Certified correlations of the spin-½ Heisenberg chain

Each site n ∈ ℤ has a spin Sₙ of length ½ (ħ = 1), and

H = Σₙ Sₙ·Sₙ₊₁.

Bound the mean of O = Sₙ·Sₙ₊₂, averaged over n, in every ground state, and then other correlations.

Bounds are rounded outwards (lower ones down, upper ones up). Widths come from the printed bounds.

The spectrum of O runs from −0.75 to 0.25. A matrix-product state of bond dimension χ = 48 has energy at most U = −0.4431 per site. A ground state of H is a trial state for H + tΣₙO, so if that operator's energy is at least L(t), then t⟨O⟩ ≥ L(t) − U.

For t = 0.5, that operator is the sum of the translates of

K = 0.5 S₁·S₂ + 0.5 S₂·S₃ + 0.5 S₁·S₃.

For total spin ½, with S₁ + S₂ of length 0 or 1, the matrix is [[−3/8, 0], [0, −3/8]]. The sectors of K begin at −0.375 for total spin ½ and 0.375 for 3/2. So ⟨O⟩ ≥ (−0.375 + 0.4431)/0.5 ≥ 0.136.

Averaged over translations, any state's density matrix on S₁…S₉ has equal marginals on its first and last eight spins. Minimizing the energy over all such matrices, at round values of t picked with hindsight from the optimization below, gives:

t | L(t) | ⟨O⟩
−2 | −0.896 | ≤ 0.227
−1 | −0.664 | ≤ 0.221
−0.5 | −0.554 | ≤ 0.222
0.2 | −0.4151 | ≥ 0.140
0.5 | −0.376 | ≥ 0.134
1 | −0.502 | ≥ −0.059

With t optimized for each side, and shown rounded, the interval closes as follows. Each row rests on separate certificates, which are not printed. At infinite t, H drops out, which leaves a bound on O alone, such as an end of its spectrum. Widths are fractions of the operator's spectral range.

cluster | L(0) | best t (lower, upper) | ⟨O⟩ | width | time
S₁S₂S₃ | −0.50001 | 0.50, −∞ | 0.136 to 0.25 | 11% | 0.03 s
S₁…S₄ | −0.50001 | 0.50, −∞ | 0.136 to 0.25 | 11% | 0.04 s
S₁…S₅ | −0.468 | 0.50, −2.6 | 0.136 to 0.246 | 11% | 0.05 s
S₁…S₆ | −0.468 | 0.50, −2.6 | 0.136 to 0.246 | 11% | 0.07 s
S₁…S₇ | −0.457 | 0.39, −1.02 | 0.141 to 0.230 | 8.9% | 0.09 s
S₁…S₈ | −0.457 | 0.39, −1.02 | 0.141 to 0.230 | 8.9% | 0.1 s
S₁…S₉ | −0.4516 | 0.33, −0.71 | 0.148 to 0.220 | 7.2% | 0.4 s

Without any U, S₁…S₉ allows −0.468 to 0.25; with U = −0.24999 (χ = 1), −0.216 to 0.25; with U = −0.427 (χ = 2), 0.107 to 0.234; with U = −0.441 (χ = 4), 0.142 to 0.223.

The same method bounds other means. The last two columns, from the density matrix that gives L(0) and from the trial state, are uncertified.

operator | spectral range | proved on S₁…S₉ | width | at L(0) | trial state
Sₙ·Sₙ₊₂ | 1 | 0.148 to 0.220 | 7.2% | 0.191 | 0.182
Sₙ·Sₙ₊₃ | 1 | −0.235 to −0.115 | 12% | −0.173 | −0.151
Sₙ·Sₙ₊₄ | 1 | 0.063 to 0.186 | 12% | 0.130 | 0.104
Sₙ·Sₙ₊₅ | 1 | −0.231 to −0.058 | 17% | −0.141 | −0.093
Sₙ·Sₙ₊₆ | 1 | 0.031 to 0.186 | 16% | 0.130 | 0.073
Sₙ·Sₙ₊₇ | 1 | −0.235 to −0.014 | 22% | −0.173 | −0.067